Weighted clusters for the SU(4) Heisenberg model on the face-centred cubic lattice

SU(4) spins, each with four colours, sit on the infinite face-centred cubic lattice. Its 3D cell has one site (A), and A(1,0,0) is A shifted by (1,0,0) cells. Each cell's six bonds are equivalent, with J = 1: A–A(1,0,0), A–A(0,1,0), A–A(0,0,1), A–A(1,−1,0), A–A(1,0,1), A–A(0,1,1).
H = Σ J Pᵢⱼ counts each bond once. Pᵢⱼ swaps two sites' colours. Bound the ground-state energy per site, e.

Bounds are rounded outwards (lower ones down, upper ones up), and a tiny safety margin can shift even round values. Gaps and percentages come from the printed numbers.

Let p be the mean of ⟨P⟩ over the bonds. Then e = 6p. The contents of Young diagrams with at most four rows show 12p ≥ −3 on a twelve-arm star. Multiplying by 0.5 gives e ≥ −1.5000.

Any state bounds e from above. These repeat a unit along the given cell vectors, perhaps with commuting or disjoint gates on top, so that interval arithmetic can evaluate them on the infinite lattice.
optimized unit | repeated by | e ≤
four unentangled spins | (1,1,1) (1,0,2) (1,−1,−1) | 10⁻⁶
two 8-site clusters | (3,−1,1) (1,1,3) (0,2,0) | −0.4293
two 8-site clusters joined by eight 2-site gates | (3,−1,1) (1,1,3) (0,2,0) | −0.4837

For Anderson's cluster bound, spread one cell's total coupling, 6 for p, over the matching terms in a cluster, to make an operator W. Averaged over its symmetry copies, ⟨W⟩ = e in the ground state, so e ≥ λ for its lowest eigenvalue λ. The weights can be tuned, and other terms added with weights that cancel over equivalent places, since neither changes that average. These are five of 37 clusters tried with tuned weights, each the best trade-off of bound and simplicity in its size range, except II, picked as a weaker contrast:
I, a triangle with two of its 22 neighbours: A, A(1,0,0), A(0,0,−1), A(0,1,0), A(0,−1,−1)
II, a bond with three of its 18 neighbours: A, A(1,0,0), A(−1,0,0), A(0,1,1), A(0,−1,−1)
III, a square with two of its 26 neighbours: A, A(1,0,0), A(1,1,1), A(0,1,1), A(0,1,0), A(1,0,1)
IV, A with seven of its twelve neighbours: A, A(−1,0,0), A(0,1,1), A(0,−1,−1), A(0,−1,0), A(0,0,1), A(−1,1,0), A(−1,0,−1)
V, a tetrahedron with six of its 24 neighbours: A, A(1,0,0), A(0,1,0), A(0,0,−1), A(1,1,0), A(1,−1,0), A(1,0,1), A(1,0,−1), A(1,1,1), A(1,−1,−1)

The table has certified lower bounds on e, with the number of free weights in brackets. The gap is from a row's best bound to the best trial state's energy, relative to 1.9837, that state's depth below the infinite-temperature energy 1.5.
cluster | sites | bonds | equal weights | tuned weights | added pair terms | added three-site terms | gap | seconds
I | 5 | 8 | −4.5001 | −3.7695 (4) | none free | −3.7695 (7) | 166% | 0.2
II | 5 | 4 | −4.5001 | none free | none free | none free | 202% | <0.1
III | 6 | 12 | −3.0001 | none free | none free | none free | 127% | 0.1
IV | 8 | 17 | −3.0618 | −2.5715 (5) | −2.5714 (7) | −2.5526 (18) | 104% | 3
V | 10 | 24 | −2.8330 | −2.0001 (5) | −2.0001 (6) | not run | 76% | 4
On V, tuned weights close 35% of the gap from −2.8330 and added pair terms none.

Number the sites of V from 1 to 10. Each row's terms share its weight evenly.
for | terms | equal weight | mean in a ground state of that W | tuned weight
p | 1–2, 2–3, 2–4 | 0.75 | −0.333 | 2
p | 1–3, 1–4, 3–4 | 0.75 | −0.185 | 0
p | 1–6, 1–7, 3–5, 3–9, 4–8, 4–10 | 1.5 | −0.749 | 0
p | 2–5, 2–6, 2–7, 2–8, 2–9, 2–10 | 1.5 | −0.333 | 4
p | 5–8, 6–10, 7–9 | 0.75 | −0.188 | 0
p | 5–9, 6–7, 8–10 | 0.75 | −0.906 | 0
Equal weights let p be −0.906 on 5–9 but −0.185 on the equivalent 1–3. Tuning gives these two terms the weights 0 and 0, and both means become −0.333 in a mixture of the tuned W's lowest states. For the Young diagrams [3,3,3,1], [4,3,2,1], [4,4,1,1], [5,2,2,1], [5,3,1,1], W's lowest levels are −2.0000, −2.0000, −2.0000, −2.0000, −2.0000, and no other sector goes below the least of them. With these rounded weights, interval Cholesky factorization proves W ≥ −2.0001, so e ≥ −2.0001.

No cluster here improves on the −1.5000 worked out above. So −1.5000 ≤ e ≤ −0.4837, which is 0.4837 to 1.5000 below the unentangled state's 0.